Glauber dynamics of the Ising model with mixed couplings on the breathing kagome lattice

Every site of the breathing kagome lattice (each site has 2 up-triangle bonds and 2 down-triangle bonds) has a spin + or −. A configuration's weight has a factor 5/2 per up-triangle bond with equal spins and 5/6 per down-triangle bond with equal spins. At rate 1 each site is redrawn given the rest. Bound the generator's least nonzero decay rate Δ, for all large periodic systems whose sides are multiples of 6 cells.

All bounds and ranges are rounded outwards (lower limits down, upper ones up). The percentage width comes from the printed bounds.

Dobrushin's bound. A one-site difference between two coupled copies heals at rate 1. It spreads to a neighbour no faster than its influence, the total variation by which it changes that neighbour's law. So Δ ≥ 1 − Σ influence. Throughout, outside neighbours are treated as independent, even if shared or adjacent, which only adds cases. A site's law, as one neighbour (the partner) changes, with one row for each value of its odds:
other neighbours | odds +:− without the partner | P(+) if the partner is +, − | influence (decimals rounded up)
up-triangle bond:
up-triangle +, down-triangle ++ | 125:72 | 625/769, 25/61 | 0.4030
up-triangle +, down-triangle +− | 5:2 | 25/29, 1/2 | 21/58
up-triangle +, down-triangle −− | 18:5 | 9/10, 36/61 | 189/610
up-triangle −, down-triangle ++ | 5:18 | 25/61, 1/10 | 189/610
up-triangle −, down-triangle +− | 2:5 | 1/2, 4/29 | 21/58
up-triangle −, down-triangle −− | 72:125 | 36/61, 144/769 | 0.4030
down-triangle bond:
up-triangle ++, down-triangle + | 125:24 | 625/769, 25/29 | 0.0494
up-triangle ++, down-triangle − | 15:2 | 25/29, 9/10 | 11/290
up-triangle +−, down-triangle + | 5:6 | 25/61, 1/2 | 11/122
up-triangle +−, down-triangle − | 6:5 | 1/2, 36/61 | 11/122
up-triangle −−, down-triangle + | 2:15 | 1/10, 4/29 | 11/290
up-triangle −−, down-triangle − | 24:125 | 4/29, 144/769 | 0.0494
With the largest influences rounded up, 1 − (2·0.403 + 2·11/122) gives Δ ≥ 0.0136.

Pairs. Minus the generator is a sum H of projectors hₓ = 1 − (conditional average over site x), which commute unless adjacent, so H² ≥ H + Σ{h,h′} over bonds. Also {h,h′} ≥ −c(h + h′), with c the two sites' maximal correlation given the rest. The largest distinct values:
bond | their odds without each other | joint weights | c²
up-triangle | 125:72, 125:72 | [[15625,3600], [3600,5184]] | 0.16233
down-triangle | 5:6, 5:6 | [[25,36], [36,36]] | 396²/(61·72·61·72) = 121/14884
So the largest c on each bond equals the largest influence, and this gains nothing on Dobrushin.

The coefficient of h may depend on the other sites, which h leaves alone. An exact check shows {h,h′} + ah + a′h′ ≥ 0 with these a, listed by the site's odds without its partner, for partner +, −:
down-triangle bond: 125:24 → 0.049, 0.057; 15:2 → 0.039, 0.038; 24:125 → 0.057, 0.049; 5:6 → 0.09, 0.091; 6:5 → 0.091, 0.09; 2:15 → 0.038, 0.039
up-triangle bond: 125:72 → 0.396, 0.414; 5:2 → 0.396, 0.353; 18:5 → 0.406, 0.294; 5:18 → 0.294, 0.406; 72:125 → 0.414, 0.396; 2:5 → 0.353, 0.396
Over its bonds, a site's a add up, for example, to 2·0.049 + 2·0.396 = 0.89 amid up-triangle ++, down-triangle ++; 0.057 + 0.039 + 2·0.396 = 0.888 amid up-triangle ++, down-triangle +−; 2·0.09 + 0.414 + 0.294 = 0.888 amid up-triangle +−, down-triangle ++; 0.091 + 0.091 + 0.353 + 0.353 = 0.888 amid up-triangle +−, down-triangle +−; 2·0.09 + 0.294 + 0.414 = 0.888 amid up-triangle +−, down-triangle −−; 0.057 + 0.039 + 2·0.396 = 0.888 amid up-triangle −−, down-triangle +−; 2·0.049 + 2·0.396 = 0.89 amid up-triangle −−, down-triangle −−. The largest possible sum is 0.89, so Δ ≥ 0.11.

Clusters. A semidefinite program shares the products in H² among the bonds and the connected sets of k sites, so that each set's Σb{h,h′} + Σah is ≥ 0 for every boundary. Then Δ ≥ 1 − Σa, summed over the sets that contain a site.
k | shapes | boundary cases | Δ ≥ (each a constant) | Δ ≥ (each a depends on the neighbours) | unknowns in the latter | seconds
2 | 2 | 42 | 0.0138 | 0.113 | 24 | 0.03
3 | 3 | 206 | 0.185 | 0.217 | 87 | 0.2
4 | 4 | 786 | 0.191 | 0.220 | 168 | 5
Without the positive products of non-neighbours, k = 4 gives 0.218.

Upper bound. Δ ≤ ⟨H²⟩/⟨H⟩ for any test function. Take Σεₓuₓ, with u = 1, −1 on +, − and ε having phases in multiples of π/3 whose differences have mean cosine 1 on up-triangle bonds and −1/2 on down-triangle bonds (averaging over the pattern's symmetric images gives every such bond that mean). With dₓ = hₓuₓ, the ratio is 1 + 2Σ_bonds Re(ε*ε′)⟨dd′⟩/Σ_sites |ε|²⟨d²⟩. Each average lies between its extremes over all boundary conditions of a surrounding patch:
patch | ⟨d²⟩ | ⟨dd′⟩ up-triangle | ⟨dd′⟩ down-triangle | Δ ≤
7 sites (0.01 s) | 0.553 to 0.599 | −0.214 to −0.195 | 0.0293 to 0.0322 | 0.300
10 sites (0.01 s) | 0.56 to 0.595 | −0.213 to −0.198 | 0.0295 to 0.0321 | 0.285
14 sites (0.03 s) | 0.576 to 0.586 | −0.212 to −0.203 | 0.03 to 0.0318 | 0.256
20 sites (0.6 s) | 0.58 to 0.585 | −0.21 to −0.208 | 0.0309 to 0.0314 | 0.237
Per cell, the last is 1 + (−6·0.208 − 3·0.0309)/(3·0.585). So 0.220 ≤ Δ ≤ 0.237, a width of 7.2% of the upper bound.